Weighted clusters for the spin-1/2 ring-exchange model on the stacked honeycomb lattice, J = (1, 0.4), K = 0.1

Spins 1/2 sit on the infinite stacked honeycomb lattice (identical layers directly above each other). Its 3D cell has two sites (A1, A2), and A2(−1,0,0) is A2 shifted by (−1,0,0) cells. Each cell's five bonds form two symmetry classes:
class 1, J₁ = 1: A1–A2, A1–A2(−1,0,0), A1–A2(0,−1,0) (in a layer, making sheets)
class 2, J₂ = 0.4: A1–A1(0,0,1), A2–A2(0,0,1) (between layers, making chains)
H = Σ J Sᵢ·Sⱼ + K Σ R counts each bond once, with K = 0.1 and ħ = 1. Each cell has a term R on the rings A1–A1(0,0,1)–A2(−1,0,1)–A2(−1,0,0), A1–A1(0,0,1)–A2(0,−1,1)–A2(0,−1,0) and A1–A1(0,0,1)–A2(0,0,1)–A2. It is the cyclic permutation of the four spins plus its inverse. Bound the ground-state energy per site, e.

Bounds are rounded outwards (lower ones down, upper ones up). Unless stated otherwise, gaps and percentages come from the printed numbers.

Let c₁, c₂ be the means of ⟨S·S⟩ over each class and r that of ⟨R⟩ over the rings. Then e = 1.5 c₁ + 0.4 c₂ + 0.15 r. One bond has S·S = −3/4, 1/4 at total spin 0, 1, with levels −0.75, 0.25 in class 1; −0.3, 0.1 in class 2. R lies between −2 and 2. Term by term, e ≥ −(3/2) × 0.75 − 0.3 − (3/2) × 0.2 = −1.7250.

Any state bounds e from above. These repeat a unit along the given cell vectors, perhaps with commuting or disjoint gates on top, so that interval arithmetic can evaluate them on the infinite lattice.
optimized unit | repeated by | e ≤
four unentangled spins | (1,0,0) (0,1,0) (0,0,2) | −0.475 + 10⁻⁶
two 10-site clusters | (2,−1,−2) (1,0,2) (1,−2,0) | −0.5661
one 16-site cluster joined by four 4-site gates | (2,−2,0) (1,1,0) (0,0,2) | −0.5992

For Anderson's cluster bound, spread one cell's total couplings, 3 for c₁, 0.8 for c₂ and 0.3 for r, over the matching terms in a cluster, to make an operator W. Averaged over its symmetry copies, ⟨W⟩ = 2e in the ground state, so e ≥ λ/2 for its lowest eigenvalue λ. The weights can be tuned, and other terms added with weights that cancel over equivalent places, since neither changes that average. These are six of 37 clusters tried with tuned weights, each the best trade-off of bound and simplicity in its size range, except IV, picked as a weaker contrast:
I, a class-2 bond with four of its eight neighbours: A1, A1(0,0,1), A2, A2(0,0,1), A2(−1,0,0), A2(0,−1,0)
II, A1 with its five neighbours and two further sites: A1, A2, A2(−1,0,0), A2(0,−1,0), A1(0,0,1), A1(0,0,−1), A2(0,0,1), A2(0,0,−1)
III, A1 with its five neighbours and four further sites: A1, A2, A2(−1,0,0), A2(0,−1,0), A1(0,0,1), A1(0,0,−1), A2(−1,0,1), A2(−1,0,−1), A2(0,−1,1), A2(0,−1,−1)
IV, a class-2 bond with its eight neighbours: A1, A1(0,0,1), A1(0,0,−1), A1(0,0,2), A2, A2(−1,0,0), A2(0,−1,0), A2(0,0,1), A2(−1,0,1), A2(0,−1,1)
V, A1 with its five neighbours and six further sites: A1, A1(0,0,1), A1(0,0,−1), A2, A2(−1,0,0), A2(0,−1,0), A2(0,0,1), A2(0,0,−1), A2(−1,0,1), A2(−1,0,−1), A2(0,−1,1), A2(0,−1,−1)
VI, a square with its twelve neighbours: A1, A2, A2(0,0,1), A1(0,0,1), A1(0,0,−1), A2(0,0,−1), A1(0,0,2), A2(0,0,2), A1(1,0,0), A1(0,1,0), A2(−1,0,0), A2(0,−1,0), A1(1,0,1), A1(0,1,1), A2(−1,0,1), A2(0,−1,1)

The table has certified lower bounds on e, with the number of free weights in brackets. The gap is from a row's best bound to the best trial state's energy, relative to 0.6367, that state's depth below the infinite-temperature energy 0.0375.
cluster | sites | bonds by class | equal weights | tuned weights | added pair terms | added four-site terms | gap | seconds
I | 6 | 4+2 | −0.8585 | −0.7932 (3) | −0.7578 (6) | −0.7451 (11) | 23% | 0.1
II | 8 | 5+4 | −0.8966 | −0.7298 (3) | −0.7188 (7) | −0.7018 (24) | 16% | 0.4
III | 10 | 7+6 | −0.8137 | −0.7052 (3) | −0.6940 (9) | −0.6815 (67) | 13% | 1
IV | 10 | 6+6 | −0.7586 | −0.7218 (2) | −0.7181 (3) | −0.7000 (7) | 16% | 0.4
V | 12 | 9+8 | −0.7356 | −0.6909 (2) | −0.6837 (5) | −0.6753 (29) | 12% | 2
VI | 16 | 12+10 | −0.7950 | −0.6774 (6) | −0.6596 (13) | not run | 9.5% | 14
On VI, tuned weights close 60% of the gap from −0.7950 and added pair terms 9.1%.

Number the sites of VI from 1 to 16. Each row's terms share its weight evenly.
for | terms | equal weight | mean in a ground state of that W | tuned weight
c₁ | 1–2, 3–4 | 0.5 | −0.153 | 1.1
c₁ | 1–11, 1–12, 2–9, 2–10, 3–13, 3–14, 4–15, 4–16 | 2 | −0.461 | 1.86
c₁ | 5–6, 7–8 | 0.5 | −0.729 | 0.04
c₂ | 1–4, 2–3 | 0.16 | −0.078 | 0.61
c₂ | 1–5, 2–6, 3–8, 4–7 | 0.32 | −0.068 | 0.22
c₂ | 9–13, 10–14, 11–15, 12–16 | 0.32 | −0.241 | −0.03
r | 1–4–3–2 | 3/70 | −0.173 | 0.09
r | 4–7–8–3, 5–1–2–6 | 3/35 | −0.377 | 0.07
r | 1–4–15–11, 1–4–16–12, 9–13–3–2, 10–14–3–2 | 6/35 | −0.448 | 0.14
Equal weights let c₁ be −0.729 on 5–6 but −0.153 on the equivalent 1–2. Tuning gives these two terms the weights 0.020 and 0.55, and both means become −0.374 in a mixture of the tuned W's lowest states. For total Sᶻ = 0, 1, 2, 3, 4, W's lowest levels are −1.3547, −1.3502, −1.3395, −1.3189, −1.2834, and no other sector goes below the least of them. With these rounded weights, interval Cholesky factorization proves W ≥ −1.3548, so e ≥ −0.6774.

That optimum still tells apart operators that the lattice makes equivalent. Added terms equalize the sets (a), (b) and (c) in turn, each the best of up to four tried, using six of the seven further free weights.
set | added terms | mean just before its turn | weight
(a) | S·S on 1–13, 1–14, 2–15, 2–16, 3–11, 3–12, 4–9, 4–10 | −0.191 | 0.37
(a) | S·S on 5–9, 5–10, 6–11, 6–12, 7–13, 7–14, 8–15, 8–16 | −0.311 | −0.24
(a) | S·S on 9–14, 10–13, 11–16, 12–15 | −0.322 | −0.13
(b) | S·S on 1–8, 2–7, 3–5, 4–6 | −0.170 | 0.1
(b) | S·S on 5–15, 5–16, 6–13, 6–14, 7–11, 7–12, 8–9, 8–10 | −0.280 | −0.1
(c) | S·S on 1–3, 2–4 | 0.171 | −0.04
(c) | S·S on 1–6, 2–5, 3–7, 4–8 | 0.156 | −0.49
(c) | S·S on 1–15, 1–16, 2–13, 2–14, 3–9, 3–10, 4–11, 4–12 | 0.172 | 0.39
(c) | S·S on 5–11, 5–12, 6–9, 6–10, 7–15, 7–16, 8–13, 8–14 | 0.201 | 0.14
The nine earlier weights are now 1.03, 1.91, 0.06, 0.52, 0.22, 0.06, 0.07, 0.07, 0.16. With this rounding, W ≥ −1.3217, so e ≥ −0.6609, a gain of 0.0165. With unrounded weights, the three steps bring 68.2%, 15.4% and 16.4% of the gain. The table's −0.6596 comes from a separate certificate, with all 13 free weights tuned to seven decimals.

The best lower bound is the table's entry for VI with added pair terms, whose certificate isn't printed. So −0.6596 ≤ e ≤ −0.5992, which is 0.1242 to 0.1846 below the unentangled state's −0.475. Diagonalizing 20 sites with periods (2,−1,−2) (1,0,2) (1,−2,0) gives an uncertified −0.6418.
uncertified mean | optimum of cluster VI | best trial state | difference × coefficient in e
c₁ | −0.3750 | −0.3469 | 0.0422
c₂ | −0.1890 | −0.2032 | −0.0057
r | −0.1428 | 0.0160 | 0.0238
The last column adds up to 0.0603, which differs from cluster VI's gap of 0.0604 owing to rounding.

Retuning cluster V, without added terms, at other values of K gives these bounds, beside its uncertified means:
K | e ≥ | c₁ | c₂ | r
−0.5 | −1.1101 | −0.23 | −0.25 | 0.89
−0.3 | −0.8871 | −0.32 | −0.28 | 0.67
−0.1 | −0.7271 | −0.37 | −0.27 | 0.39
0.3 | −0.8843 | −0.27 | −0.12 | −0.96
0.5 | −1.1992 | −0.21 | −0.13 | −1.10
0.9 | −1.8849 | −0.17 | −0.15 | −1.17
Used as a trial state at another K, the original ground state has energy e + (1.5 r)(K − 0.1), which can't be below that row's bound. Since e ≤ −0.5992, K = 0.3 gives r ≥ (−0.8843 + 0.5992)/0.3 ≥ −0.951 and K = −0.1 gives r ≤ (−0.7271 + 0.5992)/(−0.3) ≤ 0.427.